Stability against breakup of charges (+4, −2, +1, −3) of masses (∞, 10, 1.5, 1)

Four point charges move in continuous three-dimensional space, with H = Σ pᵢ²/2mᵢ + Σᵢ<ⱼ qᵢqⱼ/rᵢⱼ and ħ = 1. Particles 1 to 4 have charges +4, −2, +1, −3 and masses ∞, 10, 1.5, 1. E is the bottom of the spectrum. Labels such as 12 name groups of particles. Is there a bound state, and by how much?

All bounds are rounded outwards (lower ones down, upper ones up). Percentages come from the printed numbers and, except the first trial function's, are rounded down.

By the HVZ theorem the continuum starts at the lowest breakup into two fragments. A trial energy proves binding only against lower bounds on those. A fragment with no attraction counts as 0, and a pair with attraction −g/r and ν = 1/mᵢ + 1/mⱼ has −g²/(2ν). Triples are bounded below by a verified local energy (Barta) or by their pairs. Upper bounds come from Gaussians or from their own breakups. Rounded outwards:
12: g = 8, ν = 0.1, energy −320
14: g = 12, ν = 1, energy −72
23: g = 2, ν = 23/30, energy [−2.61, −2.60]
34: g = 3, ν = 5/3, energy −2.7
123: [−320.53, −320.00], not shown to be below its pair 12
124: [−339.14, −338.49], at least 5.7% below its pair 12
134: [−72.12, −72.00], not shown to be below its pair 14
234: [−2.72, −2.70], not shown to be below its pair 34

The breakups are:
fragments | their charges | energy
124 + 3 | −1, +1 | [−339.14, −338.49]
12 + 34 | +2, −2 | −322.7
123 + 4 | +3, −3 | [−320.53, −320.00]
14 + 23 | +1, −1 | [−74.61, −74.60]
134 + 2 | +2, −2 | [−72.12, −72.00]
234 + 1 | −4, +4 | [−2.72, −2.70]
13 + 24 | +5, −5 | 0
The lowest is 124 + 3. If the lowest breakup has oppositely charged fragments, their 1/r tail binds them. Here every breakup is of that type. So the system is bound whatever a trial function gives.

A first trial function is exp(−Σ aᵢⱼrᵢⱼ²), with a₁₂ = 1800, a₁₄ = 10, a₂₃ = 0.32, a₃₄ = 0.064 and the rest zero. Its kinetic energy is (3/2)Σaν ≈ (3/2)(1800 × 0.1 + 10 × 1 + 0.32 × 23/30 + 0.064 × 5/3) ≈ 286. Each ⟨1/r⟩ is √(8/(πΩ)), where Ω is the pair's resistance in a network of conductances aᵢⱼ: Ω₁₂ = 5.555×10⁻⁴, Ω₁₃ = 2.607, Ω₁₄ = 0.09947, Ω₂₃ = 2.607, Ω₂₄ = 0.1000, Ω₃₄ = 2.674. The potential energy is −8 × 67.71 + 4 × 0.9883 − 12 × 5.060 − 2 × 0.9883 + 6 × 5.046 − 3 × 0.9759 ≈ −573. The total, about −287, is 15% short of −339.14.

Sums of such Gaussians, with every aᵢⱼ locally optimized as a random search adds terms, under a growing cap on their widths, give in ball arithmetic the upper bounds U. Margins are relative, and rounded down.
Gaussians | U | margin below −339.14 | below −338.49 (no proof) | seconds
1 | −287 | −15.4% | −15.3% | 0.02
3 | −334 | −1.52% | −1.33% | 0.09
8 | −338 | −0.337% | −0.145% | 0.3
20 | −339.02 | −0.0354% | 0.156% | 1.1
60 | −339.13 | −0.00295% | 0.189% | 2.8
200 | −339.15 | 0.00294% | 0.194% | 14

U first passes −339.14 with 200 Gaussians. The system is bound, by at least 0.0100. A separate splitting of H into triples gives E ≥ −341.9, so the binding energy is at most 3.41.

In the last trial state (⟨1/r⟩ is rounded so as to raise the energy, and ⟨r⟩ is uncertified):
pairs | qᵢqⱼ | ⟨1/r⟩ | ⟨r⟩ | ⟨r⟩ of the pair alone
12 | −8 | 79.871 | 0.0188 | 0.0188
13 | +4 | 1.2150 | 1.15 | –
14 | −12 | 6.2331 | 0.243 | 0.125
23 | −2 | 1.2148 | 1.15 | 0.575
24 | +6 | 6.1212 | 0.244 | –
34 | −3 | 1.2315 | 1.17 | 0.833